A particle in a convex quadrilateral

The vertices are A(0, 0), B(2, 0), C(2, 2) and D(0, 1). Bound the lowest eigenvalue λ of the continuum −∇² with hard walls.

Bounds are rounded outwards (lower ones down, upper ones up), and mean energies are rounded up. Gaps and errors come from the printed bounds.

Each side has a linear function d that vanishes on it, and a point's distance from it is d/|∇d|.

side | function | length | value at (5/4, 3/4) | length/distance
AB | d₁ = y | 2 | 3/4 | 8/3
BC | d₂ = 2 − x | 2 | 3/4 | 8/3
CD | d₃ = x + 2 − 2y | √5 | 7/4 | 20/7
DA | d₄ = x | 1 | 5/4 | 4/5

The area is S = 3, the perimeter P = 7.2361, and the last column adds up to Q = 8.9905. As 2d₁ + d₂ + d₃ = 4, the inradius is R ≤ 4/(2 + 1 + √5) ≤ 0.7640. With j = 2.4048255… the first zero of J₀, the classical inequalities for convex regions give:

name | inequality | bound
Hersch | λ ≥ (π/2R)² | 4.227
Makai | λ ≥ (πP/4S)² | 3.588
Faber–Krahn | λ ≥ πj²/S | 6.056
Pólya–Szegő | λ ≤ j²Q/2S | 8.666
Pólya | λ ≤ (πP/2S)² | 14.36

Next, |∇ψ|² = (1/10)(∂xψ − 3∂yψ)² + (1/10)(3∂xψ + ∂yψ)². The longest chords in these directions are (4/7)×(1, −3) (between B and (10/7, 12/7)) and (2/3)×(3, 1) (between D and (2, 5/3)). On a chord t×v, the squared derivative along v costs at least π²/t², so λ ≥ π²(49/160 + 9/40) ≥ 5.243.

Barta's bound is the infimum of −∇²φ/φ for a positive φ. With φ = d₁ d₂ d₃^0.8 d₄^0.5 that ratio is

0.8/d₃² + 0.25/d₄² + 3.2/(d₁d₃) + 1.6/(d₂d₃) + 1/(d₂d₄) − 0.8/(d₃d₄).

Exact Bernstein coefficients on 14 triangles show it to be at least 4.71. At (1.2, 0.7), where d = (0.7, 0.8, 1.8, 1.2), it is 4.743. This bound is below Faber–Krahn's.

Crouzeix–Raviart elements prove λ₂ ≥ 14.5, so Temple's bound is mean − variance/(14.5 − mean). The trial states are d₁d₂d₃d₄ times a polynomial. The mean energy and variance below belong to the polynomial that is best for Temple, and Rayleigh's upper bound has its own.

degree | terms | mean | variance | Temple | Rayleigh | gap/Rayleigh | time
0 | 1 | 7.652 | 17.968 | 5.028 | 7.652 | 34% | 5 ms
1 | 3 | 7.319 | 7.77 | 6.236 | 7.314 | 15% | 8 ms
2 | 6 | 7.235 | 1.167 | 7.074 | 7.187 | 1.6% | 8 ms
4 | 15 | 7.60726 | 3.12422 | 7.153 | 7.177 | 0.33% | 10 ms
6 | 28 | 7.5887 | 2.963 | 7.159 | 7.176 | 0.24% | 20 ms
8 | 45 | 7.467 | 2.14 | 7.162 | 7.17524 | 0.18% | 40 ms

Lehmann–Goerisch with 381 quintic finite-element functions gives 7.175107 ≤ λ ≤ 7.175109. Measured from the latter, Temple's error at degree 8 is about 100 times Rayleigh's. At D, with 116.6°, ψ grows as r^1.54, but these polynomials as r².